The second electron miniband of a nonpolar ZnO/MgZnO superlattice with three layers in 5.2 nm

At zero in-plane momentum, an electron's envelope u(z) has H = −(d/dz) p (d/dz) + V, with p = (38.1/m) meV nm² for a relative mass m. These model layers repeat without end:

layer | material | d (nm) | V (meV) | m
1 | Mg0.3Zn0.7O | 1.2 | 420 | 0.3
2 | ZnO | 2.5 | 0 | 0.24
3 | Mg0.1Zn0.9O | 1.5 | 140 | 0.26

Enclose miniband 2 for all Bloch vectors, in meV.

All bounds are rounded outwards (lower ones down, upper ones up). Widths, gaps and percentages come from the printed bounds.

A free (Neumann) cut lets u jump, so it can only lower the levels. A hard (Dirichlet) one forces u = 0, and can only raise them. Neither leaves any dependence on the Bloch vector. Cutting all three interfaces leaves boxes with levels V + p(jπ/d)², from j = 0 if free and j = 1 if hard. Here p ≈ 127.0, 158.75, 146.54 and pπ²/d² ≈ 870.4, 250.7, 642.8. Rounded outwards, the free levels start 0, 140, 250 and the hard ones 251, 783, 1003.

Each level is certified by a count. A layer's solution with end values u and w gives ⟨H − E⟩ = a(u² + w²) − 2buw, where q = √(|E − V|/p), a = pq cot qd and b = pq/sin qd (hyperbolic if E < V). Adding these forms gives an exact Schur complement, a cyclic matrix in which neighbouring interfaces couple by −b (the last by +b if u is antiperiodic). So the levels below E number Σ ⌊qd/π⌋, over layers with E > V, plus that matrix's negative pivots (Wittrick–Williams).

By Floquet theory the bottom of miniband 2 is the second antiperiodic level. At E = 246.5, with p and q unrounded in the later columns:

layer | E − V | q | qd | a | b
1 | −173.5 | 1.1688 | 1.403 | 167.557 | 77.723
2 | 246.5 | 1.2461 | 3.115 | −7505.012 | 7507.619
3 | 106.5 | 0.8525 | 1.279 | 37.556 | 130.448

From the interface before layer 1, the diagonal is 205.113, −7337.455, −7467.456 and the corner entry 130.448. These rounded entries have pivots 205, −7367, 0.18, of the same signs as the exact ones, so the count is 0 + 1 = 1 and the bottom is above 246.5.

The top of miniband 2 is the second periodic level. At E = 307.5:

layer | E − V | q | qd | a | b
1 | −112.5 | 0.9412 | 1.129 | 147.419 | 86.283
2 | 307.5 | 1.3918 | 3.479 | 628.957 | −666.636
3 | 167.5 | 1.0691 | 1.604 | −5.157 | 156.754

From the interface before layer 1, the diagonal is 142.262, 776.376, 623.800 and the corner entry −156.754. These rounded entries have pivots 142, 724, −0.12, of the same signs as the exact ones, so the count is 1 + 1 = 2 and the top is below 307.5.

Bisecting on the same count gives the levels for each choice of cut:

cut at | bottom ≥ | top ≤ | excess over the last row's width | time
every interface | 140 | 783 | 955% | –
middle of layer 1 only | 246.53 | 307.82 | 0.59% | 48 ms on average
middle of layer 2 only | 102 | 378 | 353% | –
middle of layer 3 only | 246 | 390 | 136% | –
no cut | 246.54 | 307.47 | – | 33 ms

With no cut, the bottom is also at most 246.55 and the top at least 307.46, so the width lies in [60.91, 60.93]. Miniband 1 ends in [86.97, 86.98], so the gap below lies in [159.56, 159.58]. Miniband 3 starts in [423.54, 423.55], so the gap above lies in [116.07, 116.09].